Raising a lower bound with many small moment matrices: 6 electrons in 4 orbitals of nitrosamine with its N1–H5 bond stretched to 2.00 Å

Nitrosamine (H₂N₂O, SMILES NN=O, with its heavy atoms numbered from the left), with its N1–H5 bond stretched from 1.01 to 2.00 Å. It lies in the xy plane. Bond lengths in Å: N1–N2 1.31. We keep 6 electrons in 4 localized RHF/6-31G* orbitals, and freeze the other 18. Filled in the mean field: 1 = σ(N1–H5), 2 = πz(N1–N2), 3 = p(O). Empty: 4 = σ*(N1–H5).

Let a_p and b_p remove an up and a down electron from orbital p, and E_pq = a_p†a_q + b_p†b_q. Then H = Σ h_pq E_pq + ½ Σ (pq|rs) (E_pq E_rs − δ_qr E_ps) is defined by these rounded integrals, with h_pq = h_qp and (pq|rs) = (qp|rs) = (rs|pq). Any others are set to zero. That can drop small repulsion integrals, apart from their mean field, which we add to h. With that and the rounding, this H is only a model of the active space. Energies are in millihartree.
h11 = −2276, h22 = −2484, h33 = −2194, h44 = −1869, h13 = 61, h14 = −446, h34 = −32
(11|11) = 482, (11|22) = 442, (11|33) = 202, (11|44) = 461, (22|22) = 595, (22|33) = 267, (22|44) = 377, (33|33) = 758, (33|44) = 188, (44|44) = 531
(12|12) = 22, (13|13) = 2, (14|14) = 162, (23|23) = 2, (24|24) = 15, (34|34) = 11
(11|14) = 70, (11|34) = −21, (22|13) = −12, (22|14) = 152, (22|34) = −4, (33|13) = −11, (33|14) = 43, (33|34) = 64, (44|13) = 10, (44|14) = −25, (44|34) = −30
(12|23) = −2, (12|24) = 16, (13|14) = −16, (13|34) = −2, (14|34) = 12, (23|24) = −2

E₀ is the lowest energy of this finite-basis H for N↑ = 3 up and N↓ = 3 down electrons. Write u_p = a_p†a_p and d_p = b_p†b_p for the occupations. ⟨H⟩ is linear in the moments, the expectation values of normal-ordered products, which make up the reduced density matrices (RDMs). As H is real, we can take the state to be real, so that a product and its adjoint have the same moment. We also average every state over exchanging up and down, so that ⟨d1⟩ = ⟨u1⟩ and so on. Minimizing ⟨H⟩ over all values of the moments that meet a chosen set of necessary conditions is a semidefinite program, and gives a lower bound (the variational 2-RDM method, or bootstrap).

The N-representability conditions that we impose are:
- Sum rules: ⟨(N↑ − 3)X⟩ = ⟨(N↓ − 3)X⟩ = 0, where X is 1, a_p†a_q or b_p†b_q.
- Box bounds: a product of occupations has a moment between 0 and 1, and any other moment is within ±0.5.
- ⟨A†A⟩ ≥ 0 for each single operator A that is a product of one or two creators or annihilators.
- The square O†O has ⟨O†O⟩ ≥ 0 for every real combination O of the operators in a chosen basis, so that their moment matrix ⟨A†B⟩ is positive semidefinite. It has a block for each way of changing N↑ and N↓, up to exchanging them: a†a (with b†b and 1), a†b, aa, ba, a†a†, a†b†, a and a†. Complete blocks give the P (pair), Q (hole pair) and G (particle–hole) conditions. With only two holes, Q alone would already be exact.

This H is small enough to diagonalize, so we do that first. To make a trial state, we take the main kets of the exact lowest state, and optimize and round their amplitudes. This trial state, which we don't normalize, gives an upper bound. In its kets, pq creates the singlet pair a_p†b_q† + a_q†b_p†, and pp creates a_p†b_p†.
ψ = 200|11 22 33⟩ − 60|22 33 44⟩ − 13|14 22 33⟩ + 7|13 22 44⟩ − 3|11 33 44⟩
Its energy is U ≈ −8530.239, and its correlation energy, counted from its first ket, is 49. The orbitals hold 1.83, 2.00, 2.00 and 0.18 electrons, each rounded separately. By the gap we mean U minus the lower bound, and by a gain or loss a rise or fall of the lower bound. We also solve with complete blocks beforehand, and use that bound and E₀ to judge our progress and decide when to stop.

We start with these operators in the basis:
Complete blocks: aa, ba
The bound is then −9155.

Small matrices are cheaper than large ones, so instead of enlarging that basis we now choose small sets of operators of one type, and require each set's own moment matrix to be positive semidefinite. Sets may overlap. A step can start a new set, extend one, or merge two, and its cost is the number of new entries below the diagonal. At each step we look for moves that would rule out the current minimizer, and shortlist them by cheap estimates that use ψ. We try each candidate by solving again, and keep the one that gains most for its cost. Those that we show or work through are picked afterwards: the best of each sort of move, and a random sample of the others. Choices are made before rounding, and ties or very near ties are broken arbitrarily. Gains, losses and computed bounds follow from the rounded gaps, so a very small gain or loss shows as zero. Moments, matrix entries, weights and other diagnostics are each rounded from unrounded values, so they can disagree in the last digits, or show as zero when small. Numbers are computed in floating point unless they are called proved. Proved bounds are rounded outwards, and the windows between them come from the printed numbers, as do percentages. By the minimizer we mean the optimal moments, taken near their analytic centre if they aren't unique.

Steps 1 to 6, showing only what we keep:
step | gap | choice | cost | gain
1 | 625 | start {a3†b3†, a3†b4†} | 1 | 171
2 | 454 | start {a1†b3†, a4†b3†} | 1 | 156
3 | 297.9 | start {a1†a2†, a2†a4†} | 1 | 69.2
4 | 228.7 | start {a1†b4†, a4†b1†} | 1 | 59.5
5 | 169.2 | start {a1†b2, a4†b2} | 1 | 25.0
6 | 144.2 | start {a1†b1, a3†b1} | 1 | 17.4

The dual solution is a certificate: it writes ⟨H⟩ as the bound plus nonnegative terms, such as weighted squares. A term's slack is its value in ψ, so the slacks add up to the gap and show where the bound, or ψ, falls short. In a tight certificate, an operator's square can therefore have a large weight only if the operator nearly annihilates ψ. A certificate's split into squares isn't unique, so squares that we quote in different places can come from different splits.

Step 7. The gap is 126.8. We try 23 candidates, and show 8.
Slack in each block or other part of the certificate, leaving out any that rounds to zero: box bounds 19, a†b 20, aa 7, ba 80, a†b† 1.
Terms with most slack, taking at most one from each block: the square of b4a2 + b2a4 + 0.86 b2a1 + 0.86 b1a2 with weight 22 has 30; the square of a1†b2 − 0.3 a4†b2 with weight 140 has 20.
The minimizer has ⟨a1†a3⟩ = −0.27 (−0.01 in ψ; coefficient 244 in ⟨H⟩, counting every term with this moment), ⟨u1⟩ = 0.90, ⟨u3⟩ = 0.99, ⟨u1d1⟩ = 0.85, ⟨u1d3⟩ = 0.89 and ⟨d1a1†a3⟩ = −0.02. For O = a1†b3† − 0.9 a1†b1†,
⟨O†O⟩ = [1 − ⟨u1⟩ − ⟨u3⟩ + ⟨u1d3⟩] + 0.81[1 − 2⟨u1⟩ + ⟨u1d1⟩] − 1.8[⟨d1a1†a3⟩ − ⟨a1†a3⟩] = 0.00 + 0.04 − 0.45 = −0.41, against 0.050 in ψ.
candidate | a violated O | ⟨O†O⟩ | in ψ | cost | gain
add a2†b2 to {a1†b1, a3†b1} | a3†b1 + 0.9 a2†b2 | −0.78 | 0 | 2 | 12.7
add a3†b1† to {a1†b4†, a4†b1†} | a1†b4† − a3†b1† | −0.59 | 0.009 | 2 | 10.3
start {a1†b1, a2†b2} | a1†b1 − 0.9 a2†b2 | −0.74 | 0.005 | 1 | 7.1
start {a1†b1†, a1†b3†} | a1†b3† − 0.9 a1†b1† | −0.41 | 0.050 | 1 | 4.5
start {a1†b2†, a2†b1†} | a1†b2† + a2†b1† | −0.91 | 0 | 1 | 7.9
start {a1†b2†, a2†b3†} | a1†b2† − a2†b3† | −0.95 | 0 | 1 | 3.5
start {a2†b1†, a3†b2†} | a2†b1† − a3†b2† | −0.95 | 0 | 1 | 3.5
start {a1†, a3†} | a3† − 0.8 a1† | −0.36 | 0.041 | 1 | 4.5
We start {a1†b2†, a2†b1†}.

Step 8. The gap is 118.9. We try 22 candidates, and show 5.
The off-diagonal moments that lower the minimizer's energy most, relative to ψ, are ⟨d2a1†a4⟩ = −0.21 (−0.04 in ψ; coefficient 608 in ⟨H⟩), ⟨a1†a3⟩ = −0.23 (−0.01 in ψ; coefficient 244 in ⟨H⟩), ⟨d3a3†a4⟩ = −0.19 (0.00 in ψ; coefficient 256 in ⟨H⟩) and ⟨u2a1†a4⟩ = −0.10 (−0.04 in ψ; coefficient 544 in ⟨H⟩).
The minimizer has ⟨a1†b3†b1a3⟩ = 0.5 (0.00 in ψ; coefficient 4 in ⟨H⟩), ⟨u1⟩ = 0.88 and ⟨u1u3⟩ = 0.88. For O = a3†a1 − b3†b1,
⟨O†O⟩ = 2[⟨u1⟩ − ⟨u1u3⟩] − 2⟨a1†b3†b1a3⟩ = 0.00 − 1.00 = −1.00, against 0 in ψ.
candidate | a violated O | ⟨O†O⟩ | in ψ | cost | gain
add a1†b3† to {a1†b4†, a4†b1†} | a1†b3† − a4†b1† | −0.62 | 0.009 | 2 | 11.0
start {a3†a1, b3†b1} | a3†a1 − b3†b1 | −1.0 | 0 | 1 | 1.5
start {a1†b1, a3†b3} | a1†b1 + a3†b3 | −1.0 | <0.01 | 1 | 1.5
start {a1†b3†, a4†b1†} | a1†b3† − a4†b1† | −0.62 | 0.009 | 1 | 7.1
start {a2†b3†, a3†b2†} | a2†b3† + a3†b2† | −1.0 | 0 | 1 | 3.0
We start {a1†b3†, a4†b1†}.

Step 9. The gap is 111.8. We try 21 candidates, and show 9.
The minimizer has ⟨a1†b2†b3a2⟩ = 0.5 (0.00 in ψ; coefficient −8 in ⟨H⟩), ⟨a2†b3†b2a3⟩ = −0.5 (0.00 in ψ; coefficient 4 in ⟨H⟩), ⟨u1⟩ = 0.88, ⟨u2⟩ = 0.86, ⟨u3⟩ = 1.00, ⟨u1d2⟩ = 0.79, ⟨u2d3⟩ = 0.86, ⟨a1†a3⟩ = −0.17 and ⟨d2a1†a3⟩ = 0.02. For O = a3†b2† − 0.8 a2†b1† + 0.8 a2†b3†,
⟨O†O⟩ = 1.64[1 − ⟨u2⟩ − ⟨u3⟩ + ⟨u2d3⟩] + 0.64[1 − ⟨u1⟩ − ⟨u2⟩ + ⟨u1d2⟩] − 1.6⟨a1†b2†b3a2⟩ + 1.6⟨a2†b3†b2a3⟩ − 1.28[⟨d2a1†a3⟩ − ⟨a1†a3⟩] = 0.00 + 0.03 − 0.80 − 0.80 − 0.24 = −1.81, against 0 in ψ.
candidate | a violated O | ⟨O†O⟩ | in ψ | cost | gain
merge {a1†b4†, a4†b1†} and {a1†b3†, a4†b1†} | a1†b3† − a1†b4† | −0.59 | 0.009 | 1 | 3.9
add a2†b3† to {a1†b2†, a2†b1†} | a1†b2† − a2†b3† | −1.0 | 0 | 2 | 5.8
start {a3†a2, b3†b2} | a3†a2 + b3†b2 | −1.0 | <0.01 | 1 | 2.9
start {a1†b3, a2†b2} | a1†b3 + a2†b2 | −0.74 | 0.086 | 1 | 4.0
start {a2†b2, a3†b1} | a3†b1 + 0.9 a2†b2 | −0.79 | 0 | 1 | 5.3
start {a1†b2†, a2†b3†} | a1†b2† − a2†b3† | −1.0 | 0 | 1 | 5.4
start {a1†b2†, a2†b3†, a3†b2†} | a2†b3† − 0.8 a1†b2† + 0.8 a3†b2† | −1.8 | 0 | 3 | 9.0
start {a2†b1†, a2†b3†, a3†b2†} | a3†b2† − 0.8 a2†b1† + 0.8 a2†b3† | −1.8 | 0 | 3 | 9.0
start {a2†b3†, a3†b2†} | a2†b3† + a3†b2† | −1.0 | 0 | 1 | 2.9
We start {a1†b2†, a2†b3†}.

Step 10. The gap is 106.4. We try 21 candidates, and show 8.
candidate | a violated O | ⟨O†O⟩ | in ψ | cost | gain
merge {a1†b4†, a4†b1†} and {a1†b3†, a4†b1†} | a1†b3† − a1†b4† | −0.42 | 0.009 | 1 | 2.1
add a2†b4† to {a1†b2†, a2†b1†} | a1†b2† + 0.9 a2†b4† | −0.28 | 0 | 2 | 8.5
add a4†b2† to {a1†b2†, a2†b1†} | a2†b1† + 0.9 a4†b2† | −0.28 | 0 | 2 | 8.5
start {b1†b4, b3†b4} | b3†b4 − 0.7 b1†b4 | −0.18 | 0.030 | 1 | 3.3
start {a1†b3, a3†b3} | a3†b3 − 0.9 a1†b3 | −0.68 | 0.053 | 1 | 2.3
start {a1†b1†, a2†b2†} | a2†b2† + 0.9 a1†b1† | −0.83 | 0.074 | 1 | 3.5
start {a2†b2†, a3†b3†} | a2†b2† + a3†b3† | −1.0 | <0.01 | 1 | 1.7
start {a2†b3†, a3†b2†} | a2†b3† + a3†b2† | −1.0 | 0 | 1 | 3.2
We add a2†b4† to {a1†b2†, a2†b1†}.

Step 11. The gap is 97.9. We try 22 candidates, and show 8.
The minimizer has ⟨a2†b2†b3a3⟩ = −0.5 (0.00 in ψ; coefficient 4 in ⟨H⟩), ⟨u2⟩ = 0.81, ⟨u3⟩ = 1.00 and ⟨u2u3⟩ = 0.80. For O = b3†b2 + 0.8 a2†a3,
⟨O†O⟩ = [⟨u2⟩ − ⟨u2u3⟩] + 0.64[⟨u3⟩ − ⟨u2u3⟩] + 1.6⟨a2†b2†b3a3⟩ = 0.01 + 0.13 − 0.80 = −0.66, against 0.001 in ψ.
candidate | a violated O | ⟨O†O⟩ | in ψ | cost | gain
merge {a1†b4†, a4†b1†} and {a1†b3†, a4†b1†} | a1†b3† − a1†b4† | −0.71 | 0.009 | 1 | 9.5
add a1†b3† to {a1†b4†, a4†b1†} | a1†b3† − a1†b4† | −0.71 | 0.009 | 2 | 9.5
add a1†b4† to {a1†b3†, a4†b1†} | a1†b3† − a1†b4† | −0.71 | 0.009 | 2 | 9.5
start {a2†a3, b3†b2} | b3†b2 + 0.8 a2†a3 | −0.66 | 0.001 | 1 | 1.0
start {a2†b2, a3†b4} | a3†b4 + 0.8 a2†b2 | −0.44 | 0.001 | 1 | 8.0
start {a1†b1†, a4†b4†} | a1†b1† + 0.6 a4†b4† | −0.19 | 0.082 | 1 | 25.0
start {a2†b3†, a3†b2†} | a2†b3† + a3†b2† | −1.0 | 0 | 1 | 4.0
start {a3†b1†, a4†b1†} | a3†b1† − a4†b1† | −0.71 | 0.009 | 1 | 9.5
We start {a1†b1†, a4†b4†}.

Step 12. The gap is 72.9. We try 21 candidates, and show 8.
Terms with most slack: the square of b1a1 + 0.74 b2a2 + 0.64 b4a1 + 0.64 b1a4 + … with weight 28 has 33.
Off the diagonal, the energy is lowered most by ⟨a1†a3⟩ = −0.25 (−0.01 in ψ; coefficient 244 in ⟨H⟩), ⟨d2a1†a4⟩ = −0.13 (−0.04 in ψ; coefficient 608 in ⟨H⟩), ⟨d3a3†a4⟩ = −0.15 (0.00 in ψ; coefficient 256 in ⟨H⟩) and ⟨a1†b1†b4a3⟩ = 0.41 (0.00 in ψ; coefficient −64 in ⟨H⟩).
candidate | a violated O | ⟨O†O⟩ | in ψ | cost | gain
merge {a1†b4†, a4†b1†} and {a1†b3†, a4†b1†} | a1†b3† − a1†b4† | −0.72 | 0.009 | 1 | 8.6
add a1†b1† to {a1†b3†, a4†b3†} | a4†b3† − 0.9 a1†b1† | −0.67 | 0.066 | 2 | 13.0
add a4†b2† to {a1†b2†, a2†b3†} | a2†b3† − 0.8 a4†b2† | −0.51 | 0 | 2 | 10.0
start {a1†a4, a3†a4} | a3†a4 − 0.8 a1†a4 | −0.29 | 0.041 | 1 | 6.3
start {a1†a4, b3†b1} | b3†b1 − 0.9 a1†a4 | −0.65 | 0.071 | 1 | 8.8
start {a3†a2, b3†b2} | a3†a2 + b3†b2 | −1.0 | <0.01 | 1 | 4.3
start {a1†b1†, a4†b3†} | a4†b3† − 0.9 a1†b1† | −0.67 | 0.066 | 1 | 8.8
start {a2†b3†, a4†b2†} | a2†b3† − 0.8 a4†b2† | −0.51 | 0 | 1 | 10.0
We start {a2†b3†, a4†b2†}.

Step 13. The gap is 62.9. We try 23 candidates, and show 6.
The minimizer has ⟨a1†b3†b1a3⟩ = −0.35 (0.00 in ψ; coefficient 4 in ⟨H⟩), ⟨u1⟩ = 0.90, ⟨u3⟩ = 1.00 and ⟨u1d3⟩ = 0.90. For O = a1†b3† + a3†b1†,
⟨O†O⟩ = 2[1 − ⟨u1⟩ − ⟨u3⟩ + ⟨u1d3⟩] + 2⟨a1†b3†b1a3⟩ = 0.00 − 0.70 = −0.70, against 0.004 in ψ.
candidate | a violated O | ⟨O†O⟩ | in ψ | cost | gain
merge {a1†b3†, a4†b3†} and {a1†b1†, a4†b4†} | a1†b1† − a4†b3† + 0.3 a4†b4† | −0.79 | 0 | 4 | 14.2
add a2†b2† to {a1†b1†, a4†b4†} | a2†b2† + 0.9 a1†b1† | −0.84 | 0.074 | 2 | 13.1
start {a2†a1, b1†b2} | a2†a1 + b1†b2 | −0.76 | 0.10 | 1 | 3.2
start {a1†b1, a3†b3} | a1†b1 − a3†b3 | −0.68 | 0.008 | 1 | 0.7
start {a1†b1†, a3†b4†} | a3†b4† − 0.9 a1†b1† | −0.62 | 0.066 | 1 | 8.5
start {a1†b3†, a3†b1†} | a1†b3† + a3†b1† | −0.70 | 0.004 | 1 | 0.7
We start {a1†b1†, a3†b4†}.

Step 14. The gap is 54.4. We try 22 candidates, and show 8.
Slack by part: box bounds 8, aa 5, ba 37, a†b† 4.
Terms with most slack: the square of b4a1 + b1a4 + 0.78 b2a2 + 0.73 b1a1 + … with weight 24 has 22; 13(0.5 + ⟨a1†b1†b2a2⟩) has 6.
candidate | a violated O | ⟨O†O⟩ | in ψ | cost | gain
add a2†b1 to {a1†b2, a4†b2} | a1†b2 − a2†b1 | −0.83 | 0.10 | 2 | 7.3
add a2†b2† to {a1†b1†, a4†b4†} | a2†b2† + 0.9 a1†b1† | −0.82 | 0.074 | 2 | 16.5
start {a1†b2, a2†b1} | a1†b2 − a2†b1 | −0.83 | 0.10 | 1 | 7.3
start {a2†b3, a3†b2} | a3†b2 − 0.9 a2†b3 | −0.82 | 0.001 | 1 | 1.3
start {a1†b1†, a2†b2†} | a2†b2† + 0.9 a1†b1† | −0.82 | 0.074 | 1 | 9.7
start {a1†b1†, a3†b1†} | a3†b1† − 0.8 a1†b1† | −0.36 | 0.038 | 1 | 3.1
start {a1†b4†, a2†b2†} | a1†b4† + a2†b2† | −0.19 | 0.002 | 1 | 2.0
start {a2†b2†, a3†b3†} | a2†b2† + a3†b3† | −1.0 | <0.01 | 1 | 1.3
We start {a1†b1†, a2†b2†}.

Step 15. The gap is 44.7. We try 25 candidates, and show 7.
The minimizer has ⟨u2d2⟩ = 0.800 (1.00 in ψ), ⟨a2†b2†b4a4⟩ = −0.20 (−0.01 in ψ; coefficient 30 in ⟨H⟩), ⟨u2⟩ = 0.900, ⟨u4⟩ = 0.23 and ⟨u4d4⟩ = 0.15. For O = a2†b2† + 0.3 a4†b4†,
⟨O†O⟩ = [1 − 2⟨u2⟩ + ⟨u2d2⟩] + 0.09[1 − 2⟨u4⟩ + ⟨u4d4⟩] + 0.6⟨a2†b2†b4a4⟩ = 0.000 + 0.062 − 0.120 = −0.058, against 0.074 in ψ.
candidate | a violated O | ⟨O†O⟩ | in ψ | cost | gain
merge {a1†b1†, a4†b4†} and {a1†b1†, a2†b2†} | a2†b2† + 0.7 a1†b1† + 0.5 a4†b4† | −0.18 | 0.069 | 1 | 6.8
add a1†b4† to {a1†b1†, a2†b2†} | a1†b4† + a2†b2† | −0.32 | 0.002 | 2 | 9.0
add a4†b4† to {a1†b1†, a2†b2†} | a2†b2† + 0.7 a1†b1† + 0.5 a4†b4† | −0.18 | 0.069 | 2 | 6.8
start {a3†a2, b3†b2} | a3†a2 + b3†b2 | −0.90 | 0.002 | 1 | 0.3
start {a1†b4†, a2†b2†} | a1†b4† + a2†b2† | −0.32 | 0.002 | 1 | 7.5
start {a2†b2†, a4†b1†} | a2†b2† + a4†b1† | −0.32 | 0.002 | 1 | 7.5
start {a2†b2†, a4†b4†} | a2†b2† + 0.3 a4†b4† | −0.058 | 0.074 | 1 | 4.7
We start {a1†b4†, a2†b2†}.

Step 16. The gap is 37.2. We try 21 candidates, and show 8.
Slack by part: box bounds 5.5, aa 4.5, ba 21.6, a†b† 5.6.
Terms with most slack: the square of b4a2 + b2a4 + 0.37 b3a2 + 0.37 b2a3 + … with weight 15 has 7; the square of a4a2 + 0.38 a3a2 − 0.28 a2a1 with weight 14 has 4.0; 7.1(0.5 − ⟨a1†b3†b2a2⟩) has 3.5.
candidate | a violated O | ⟨O†O⟩ | in ψ | cost | gain
merge {a1†b3†, a4†b3†} and {a1†b4†, a2†b2†} | a1†b3† − 0.9 a2†b2† − 0.3 a1†b4† | −1.0 | <0.01 | 4 | 12.3
add a2†b2† to {a1†b3†, a4†b1†} | a1†b3† − a2†b2† | −1.0 | <0.01 | 2 | 6.0
add a1†b3† to {a1†b4†, a2†b2†} | a1†b3† − a2†b2† | −1.0 | <0.01 | 2 | 10.2
add a3†b1† to {a1†b4†, a2†b2†} | a2†b2† − a3†b1† | −1.0 | <0.01 | 2 | 6.0
start {a1†a2, b2†b3} | b2†b3 − 0.9 a1†a2 | −0.75 | 0.070 | 1 | 4.7
start {a2†b3, a3†b2} | a2†b3 − a3†b2 | −1.0 | <0.01 | 1 | 2.1
start {a1†b3†, a2†b2†} | a1†b3† − a2†b2† | −1.0 | <0.01 | 1 | 6.0
start {a2†b2†, a3†b3†} | a2†b2† + a3†b3† | −1.0 | <0.01 | 1 | 2.1
We start {a1†b3†, a2†b2†}.

Step 17. The gap is 31.2. We try 25 candidates, and show 7.
The minimizer has ⟨d2a3†a4⟩ = −0.36 (0.00 in ψ; coefficient −16 in ⟨H⟩), ⟨u2⟩ = 0.94, ⟨u3⟩ = 1.00, ⟨u4⟩ = 0.18, ⟨u2d3⟩ = 0.94, ⟨u2d4⟩ = 0.17 and ⟨a3†a4⟩ = −0.14. For O = a3†b2† + 0.9 a4†b2†,
⟨O†O⟩ = [1 − ⟨u2⟩ − ⟨u3⟩ + ⟨u2d3⟩] + 0.81[1 − ⟨u2⟩ − ⟨u4⟩ + ⟨u2d4⟩] + 1.8[⟨d2a3†a4⟩ − ⟨a3†a4⟩] = 0.00 + 0.04 − 0.40 = −0.36, against 0 in ψ.
candidate | a violated O | ⟨O†O⟩ | in ψ | cost | gain
merge {a1†b4†, a4†b1†} and {a1†b3†, a4†b1†} | a1†b3† − a1†b4† | −0.43 | 0.009 | 1 | 4.2
add a1†b4† to {a1†b3†, a4†b3†} | a1†b3† − a1†b4† | −0.43 | 0.009 | 2 | 6.3
add a1†b3† to {a1†b4†, a4†b1†} | a1†b3† − a1†b4† | −0.43 | 0.009 | 2 | 4.2
add a1†b4† to {a1†b3†, a2†b2†} | a1†b3† − a1†b4† | −0.43 | 0.009 | 2 | 4.2
start {a1†b1, a1†b3, a3†b3} | a3†b3 − 0.9 a1†b1 − 0.7 a1†b3 | −1.6 | 0.02 | 3 | 3.3
start {a1†b3†, a1†b4†} | a1†b3† − a1†b4† | −0.43 | 0.009 | 1 | 4.2
start {a3†b2†, a4†b2†} | a3†b2† + 0.9 a4†b2† | −0.36 | 0 | 1 | 3.7
We merge {a1†b4†, a4†b1†} and {a1†b3†, a4†b1†}.

Step 18. The gap is 27.01. We try 22 candidates, and show 7.
Slack by part: box bounds 1.2, aa 2.7, ba 17.7, a†b† 5.4.
candidate | a violated O | ⟨O†O⟩ | in ψ | cost | gain
merge {a1†b1†, a2†b2†} and {a1†b3†, a2†b2†} | a1†b3† − 0.8 a1†b1† | −0.39 | 0.038 | 1 | 3.12
add a4†b3† to {a1†b1†, a3†b4†} | a3†b4† + a4†b3† | −0.30 | 0 | 2 | 2.99
start {a3†a4, b3†b4} | a3†a4 + b3†b4 | −0.30 | 0.002 | 1 | 2.96
start {a1†b1†, a1†b3†} | a1†b3† − 0.8 a1†b1† | −0.39 | 0.038 | 1 | 3.12
start {a1†b4†, a3†b4†} | a1†b4† − a3†b4† | −0.45 | 0.004 | 1 | 1.92
start {a2†b3†, a3†b2†} | a2†b3† + a3†b2† | −1.0 | 0 | 1 | 1.04
start {a1†, a3†} | a3† − 0.8 a1† | −0.39 | 0.041 | 1 | 3.03
We merge {a1†b1†, a2†b2†} and {a1†b3†, a2†b2†}.

Step 19. The gap is 23.89. We try 22 candidates, and show 7.
Terms with most slack: the square of b4a4 − 0.36 b4a1 − 0.36 b1a4 + 0.17 b1a1 + … with weight 135 has 5; the square of a1†b1† + 0.39 a4†b4† with weight 365 has 2.8.
The minimizer has ⟨u4⟩ = 0.19 (0.09 in ψ) and ⟨d4a1†a3⟩ = −0.08 (−0.01 in ψ; coefficient 40 in ⟨H⟩). For A = a1†b4† and B = a3†b4†,
⟨A†A⟩ = 1 − ⟨u1⟩ − ⟨u4⟩ + ⟨u1d4⟩ = 0.00
⟨A†B⟩ = −⟨a1†a3⟩ + ⟨d4a1†a3⟩ = −0.08, ⟨B†B⟩ = 1 − ⟨u3⟩ − ⟨u4⟩ + ⟨u3d4⟩ = 0.00
So O = A + B has ⟨O†O⟩ = −0.16, against 0.004 in ψ.
candidate | a violated O | ⟨O†O⟩ | in ψ | cost | gain
add a3†b2† to {a1†b2†, a2†b3†} | a2†b3† + a3†b2† | −1.0 | 0 | 2 | 1.86
start {a2†a3, b3†b2} | b3†b2 + 0.9 a2†a3 | −0.84 | 0.001 | 1 | 0.91
start {a2†b2, a3†b3} | a3†b3 − 0.9 a2†b2 | −0.84 | 0.001 | 1 | 1.77
start {a2†b3, a3†b2} | a3†b2 − 0.9 a2†b3 | −0.84 | 0.001 | 1 | 0.91
start {a3†b3, a4†b4} | a3†b3 − 0.8 a4†b4 | −0.21 | 0.004 | 1 | 2.43
start {a1†b4†, a3†b4†} | a1†b4† + a3†b4† | −0.16 | 0.004 | 1 | 2.85
start {a1†b4†, a4†b3†} | a1†b4† − a4†b3† | −0.14 | 0.004 | 1 | 2.39
We start {a1†b4†, a3†b4†}.

Step 20. The gap is 21.04. We try 22 candidates, and show 4.
The minimizer has ⟨a2†b4†b2a4⟩ = −0.14 (0.00 in ψ; coefficient 30 in ⟨H⟩), ⟨u4⟩ = 0.17 (0.09 in ψ), ⟨u2⟩ = 0.95 and ⟨u2d4⟩ = 0.16. For O = a2†b4† + a4†b2†,
⟨O†O⟩ = 2[1 − ⟨u2⟩ − ⟨u4⟩ + ⟨u2d4⟩] + 2⟨a2†b4†b2a4⟩ = 0.080 − 0.280 = −0.200, against 0 in ψ.
candidate | a violated O | ⟨O†O⟩ | in ψ | cost | gain
add a4†b3† to {a1†b4†, a3†b4†} | a3†b4† + a4†b3† | −0.31 | 0 | 2 | 2.19
start {a2†a3, a3†a2, b3†b2} | b3†b2 + 0.7 a2†a3 + 0.7 a3†a2 | −1.4 | <0.01 | 3 | 2.85
start {a2†a3, b2†b3} | a2†a3 + b2†b3 | −0.90 | <0.001 | 1 | 1.61
start {a2†b4†, a4†b2†} | a2†b4† + a4†b2† | −0.20 | 0 | 1 | 2.27
We start {a2†b4†, a4†b2†}.

Step 21, showing only what we keep:
step | gap | choice | cost | gain
21 | 18.77 | start {a2†b3†, a3†b2†} | 1 | 2.00

We stop here to keep the program small. We end with 16 sets and 22 entries, for which the bound is −8547.01 and the gap is 16.77:
set | loss if removed
a1†b2, a4†b2 | 0.00
a1†b1, a3†b1 | 8.50
a1†a2†, a2†a4† | 123.8
a3†b3†, a3†b4† | 131.9
a1†b3†, a4†b3† | 24.3
a1†b2†, a2†b3† | 4.00
a1†b2†, a2†b1†, a2†b4† | 57.9
a1†b1†, a4†b4† | 36.1
a2†b3†, a4†b2† | 2.70
a1†b1†, a3†b4† | 10.52
a1†b4†, a2†b2† | 7.10
a1†b3†, a1†b4†, a4†b1† | 45.8
a1†b1†, a1†b3†, a2†b2† | 29.8
a1†b4†, a3†b4† | 2.93
a2†b4†, a4†b2† | 2.45
a2†b3†, a3†b2† | 2.00
Merging all the sets of each type would take 112 entries and leave a gap of 1.984.

Completing every block, which gives all of P, Q and G, would leave a gap of 0.112. Adding the T1 and T2 conditions as well, ⟨O†O + OO†⟩ ≥ 0 for every cubic O, would leave 0.112.

For a proof in whole numbers, we take the conditions that we chose, and leave out operators or split blocks wherever that loses little. We then search for whole numbers near their sum-of-squares certificate for 4⟨H⟩, by lattice reduction and simulated annealing, having found nothing good enough for 2⟨H⟩. Each Gram matrix Z below is given by its lower triangle. It is positive semidefinite, since in Gaussian elimination no pivot is negative, and a zero pivot has only zeros beside it, and so Σ Z_AB ⟨A†B⟩ ≥ 0.

a3†b1: 533
a1†b1: −183 85
Pivots: 533, 22

a4a1: 126
a4a3: 64 35
a3a1: −24 −13 5
Pivots: 126, 2.5, 0.17

b4a4: 812
b1a4: −392 383
b4a1: −365 335 320
b4a3: −106 56 43 48
b3a4: −102 54 40 44 42
b1a1: 113 0 3 −20 −19 35
b3a3: 44 −6 −10 7 6 8 9
b3a1: 48 6 5 −8 −8 16 4 8
b1a3: 48 6 5 −8 −8 16 4 8 8
b2a2: 60 −21 −19 −8 −8 11 4 5 5 5
Pivots: 812, 194, 26, 31, 1.5, 0.18, 0.76, 0.32, 0, 0.05

a1†a2†: 13236
a2†a4†: −741 12986
Pivots: 13236, 12945

a3†b3†: 4163
a3†b4†: 531 182
Pivots: 4163, 114

a1†b3†: 572
a4†b3†: −197 183
Pivots: 572, 115

a2†b3†: 457
a1†b2†: −16 3
Pivots: 457, 2.4

a2†b1†: 1425
a2†b4†: 659 347
a1†b2†: 88 128 186
Pivots: 1425, 42, 0.13

a1†b1†: 1456
a4†b4†: 535 197
Pivots: 1456, 0.42

a2†b3†: 513
a4†b2†: −16 2
Pivots: 513, 1.5

a3†b4†: 919
a1†b1†: −89 9
Pivots: 919, 0.38

a1†b4†: 291
a2†b2†: 168 268
Pivots: 291, 171

a1†b3†: 439
a4†b1†: −139 431
a1†b4†: −147 313 418
Pivots: 439, 387, 185

a1†b3†: 1741
a2†b2†: −26 680
a1†b1†: −119 77 18
Pivots: 1741, 680, 1.5

a1†b4†: 235
a3†b4†: 79 129
Pivots: 235, 102

a2†b4†: 68
a4†b2†: 60 57
Pivots: 68, 4.1

a3†b2†: 448
a2†b3†: 8 405
Pivots: 448, 405

Single squares, with |O|² = O†O: 12881|a2†a3†|²
Sum rules: (N↑ − 3)(7087 + 1240 u1 − 160 a1†a3 + 694 a1†a4 − 11116 u2 + 355 u3 − 32 a3†a4 + 1026 u4 + 495 d1 − 192 b1†b3 + 1114 b1†b4 + 1427 d2 − 1114 d3 − 64 b3†b4 + 1115 d4)
Subtract the averages of all these from 4⟨H⟩. For example, these coefficients of 4⟨H⟩ split as follows:
⟨a1†a3⟩: 976 = 80 (a†b†) + 896 (sum rules)
⟨a1†a4⟩: −7136 = −1482 (a†a†) − 924 (a†b†) − 4730 (sum rules)
⟨d1a1†a4⟩: 1120 = 6 (ba) + 1114 (sum rules)
⟨u2a1†a4⟩: 2176 = 1482 (a†a†) + 694 (sum rules)
⟨u3a1†a4⟩: 720 = 26 (aa) + 694 (sum rules)
⟨d2a1†a4⟩: 2432 = 1318 (a†b†) + 1114 (sum rules)
⟨d3a1†a4⟩: 688 = −32 (ba) − 394 (a†b†) + 1114 (sum rules)
⟨a1†b1†b4a4⟩: 1296 = 226 (ba) + 1070 (a†b†)
The remainder is −34084 − 5⟨u1⟩ − 76⟨u3⟩ − 26⟨u3d3⟩ + 8⟨a2†b2†b3a3⟩, which by the box bounds is at least −34195.
So E₀ ≥ −34195/4. The computed bound was −8547.01, so this shorter proof gives up 1.74.

With the trial state, we have proved −8548.75 ≤ E₀ ≤ −8530.23, a window of 18.52, or 38% of ψ's correlation energy. Our earlier diagonalization gave E₀ ≈ −8530.35, so the lower bound is off by 18.40 and the upper by 0.12.